Boundary terms in a cluster bound for the symmetric periodic Anderson model on the tetragonal lattice at n = 2

Spin-½ electrons move on an infinite three-dimensional lattice. Each site i also has a second orbital, labelled i′. The bond vectors, in the lattice basis, are of two types:
  α (in the layers): (1,0,0), (0,1,0), with t = 1
  β (between layers): (0,0,1), with t = 0.3
Each site has six bonds.

  H = −Σ_bonds t T_ij + Σ_sites [(U₂/2) q_i′² − v T_ii′],

with T_ij = Σ_σ (c†_iσ c_jσ + h.c.) and q_i = n_i − 1. Here U₂ = 2 and v = 0.5. There are n = 2 electrons per site, and e is the ground-state energy per site.

Take the cluster 000 001 010, with sites numbered 1 to 3 in that order. Sites are named by position, so 100 is the site at (1,0,0). Which equalities between the means of equivalent operators raise its lower bound on e most, starting from equal weights?

Bounds are rounded outwards (lower ones down, upper ones up). Gaps and percentages come from the printed numbers.

Averaging a ground state over the lattice's symmetries keeps its energy and gives equivalent terms equal means. So if a cluster operator h has the same total coefficient, for each type of term, as one cell of H, then e = ⟨h⟩, which is at least the lowest level λ of h over all sectors of particle number and Sᶻ. Particle–hole symmetry makes a chemical potential unnecessary. A cluster's means refer to the lowest state of h, or to a mixture if there are several. The cluster has the bonds α 13, β 12. Equal weights give
  h = −(1/6)(T_11′ + T_22′ + T_33′) − 2 T_13 − 0.3 T_12 + (1/3)(q_1′² + q_2′² + q_3′²),
and e ≥ −4.2734. The largest sector has 400 states. Some of the means that should agree are (uncertified)
  q_1′² 0.007, q_2′² 0.274, q_3′² 0.009;
  T_11′ 0.153, T_22′ 1.765, T_33′ 0.166.

Upper bounds come from trial states. Uncorrelated sites, filled at random so as to minimize just the on-site terms, have energy about −0.6180. A Hartree–Fock state in a doubled cell (local spins up to 0.45 per orbital, hardly any net spin) gives e ≤ −1.8019. Separate rods holding 1/2 of the bonds, in matrix-product states of bond dimension 50, give e ≤ −1.5738. A gap is the distance from a lower bound to −1.8019, relative to the energy −0.6180 + 1.8019 = 1.1839 gained over the uncorrelated sites.

If operators F and G are equivalent in the lattice, a multiple of F − G may be added to h, and the best one forces ⟨F⟩ = ⟨G⟩. We write S_i for the spin at i, X_ij = Σ_σ (c†_iσ c_jσ + h.c.)(n_i,−σ − ½) and Y_ij = Σ_σ (c†_iσ c_jσ + h.c.)(n_i,−σ − n_j,−σ)². For the five types of operator whose means disagree most, among simple ones on up to three orbitals, imposing just the most violated relation gives
  Y_22′ − Y_11′, with mean 1.669: e ≥ −4.1458;
  T_22′ − T_11′, with mean 1.612: e ≥ −4.1092;
  q_1² T_22′ − q_2² T_11′, with mean 0.840: e ≥ −4.1307;
  q_3² T_22′ − q_2² T_33′, with mean 0.833: e ≥ −4.1326;
  S_1·S_1′ − S_2·S_2′, with mean 0.525: e ≥ −4.1454.
Each step below makes such trials and keeps the best, reoptimizing all coefficients. An arrow is a translation, and ~ another symmetry.
step | F | G | their sites | ⟨F⟩, ⟨G⟩ before | both after | lower bound | its rise as a share of the starting gap
1 | T_22′ | T_11′ | 001 → 000 | 1.765, 0.153 | 0.284 | −4.1092 | 6.6%
2 | S_1·S_1′ | S_2·S_2′ | 000 → 001 | −0.011, −0.472 | −0.009 | −4.1056 | 0.1%
3 | T_2′3 | T_23′ | 001 010 ~ 001 010 | −0.032, −0.505 | −0.049 | −4.1020 | 0.1%
4 | Y_22′ | Y_33′ | 001 → 010 | 0.265, 0.100 | 0.100 | −4.1019 | 0.004%
5 | X_1′3 | X_3′1 | 000 010 ~ 010 000 | 0.118, 0.070 | 0.094 | −4.0993 | 0.1%
6 | X_1′2 | X_2′1 | 000 001 ~ 001 000 | 0.033, −0.003 | 0.002 | −4.0989 | 0.02%
7 | S_2′·S_3 | S_2·S_3′ | 001 010 ~ 001 010 | −0.001, −0.044 | −0.001 | −4.0988 | 0.004%

Steps 2, 3, 4, 5, 6 and 7 bring in operators that h did not contain. Rounded to three decimals, which removes step 4, the final certificate adds to h
  0.131(T_22′ − T_11′) + 0.017(S_1·S_1′ − S_2·S_2′) + 0.014(T_2′3 − T_23′) + 0.119(X_1′3 − X_3′1) + 0.024(X_1′2 − X_2′1) + 0.001(S_2′·S_3 − S_2·S_3′).
With 0, 1, 2, … electrons the lowest levels are about 1.00, −1.06, −3.13, −3.48, −3.82, −4.099, −4.099, −4.099, −3.82, −3.48, −3.13, −1.06, 1.00. The proved minimum gives e ≥ −4.0989. A separate certificate, not shown, has less rounded coefficients, and its own minimum over all particle numbers gives −4.0988.

Optimizing the weights of H's terms imposes 4 relations and gives −4.1023. Whole families (on any orbitals, primed or not), with P_ij = c†_i↑ c†_i↓ c_j↓ c_j↑ + h.c., S_ij = ½ c†_i σ c_j + h.c. (σ being the Pauli matrices) and R_kij = c†_k↑ c†_k↓ (c_i↓ c_j↑ + c_j↓ c_i↑) + h.c., add to that:
family | more relations | lower bound | share of that gap closed
+ X_ij | 6 | −4.0975 | 0.2%
+ q_k² S_i·S_j | 18 | −4.0985 | 0.2%
+ q_k² T_ij | 12 | −4.0986 | 0.2%
+ S_i·S_j | 5 | −4.0987 | 0.2%
+ T_ij | 1 | −4.0992 | 0.1%
+ P_ij | 5 | −4.0993 | 0.1%
+ Y_ij | 3 | −4.0995 | 0.1%
+ q_i q_j | 5 | −4.0999 | 0.1%
+ R_kij | 6 | −4.1008 | 0.1%
+ q_i² | 2 | −4.1008 | 0.1%
+ q_k T_ij | 6 | −4.1009 | 0.1%
+ the families on up to two orbitals together | 32 | −4.0974 | 0.2%
+ the families on up to three orbitals together | 80 | −4.0973 | 0.2%
The first eight families' largest mismatches at the optimized weights are X_23 0.142 against X_32 0.006; q_2² S_2′·S_3 −0.002 against q_3² S_2·S_3′ −0.316; q_2² T_2′3 −0.017 against q_3² T_23′ −0.145; S_2′·S_3 −0.013 against S_2·S_3′ −0.632; T_2′3 −0.033 against T_23′ −0.289; P_23′ 0.005 against P_2′3 0.0001; Y_2′3 −0.017 against Y_23′ −0.258; q_2′ q_3 −0.0001 against q_2 q_3′ −0.005.
The families S_k·S_ij and q_i² q_j², with eleven relations in all, gain next to nothing alone and have no row. The last row took 8 s from a warm start, and the seven chosen relations reach 99.1% of its gain over their starting point.

The gap 2.2954 of the best bound splits among the terms of H by the difference of their uncertified means:
term | coefficient per site | mean in the bound | in the best trial state | part of the gap
q_i′² | 1 | 0.01334 | 0.09069 | 0.0774
T_ii′ | −0.5 | 0.22201 | 0.60517 | −0.1916
T_ij on α bonds | −2 | 1.95594 | 0.75820 | 2.3955
T_ij on β bonds | −0.3 | 0.29241 | 0.24539 | 0.0141

Result: −4.0973 ≤ e ≤ −1.8019, a gap of 194%. The lower bound comes from adding the families on up to three orbitals together, by a separate certificate that is not shown.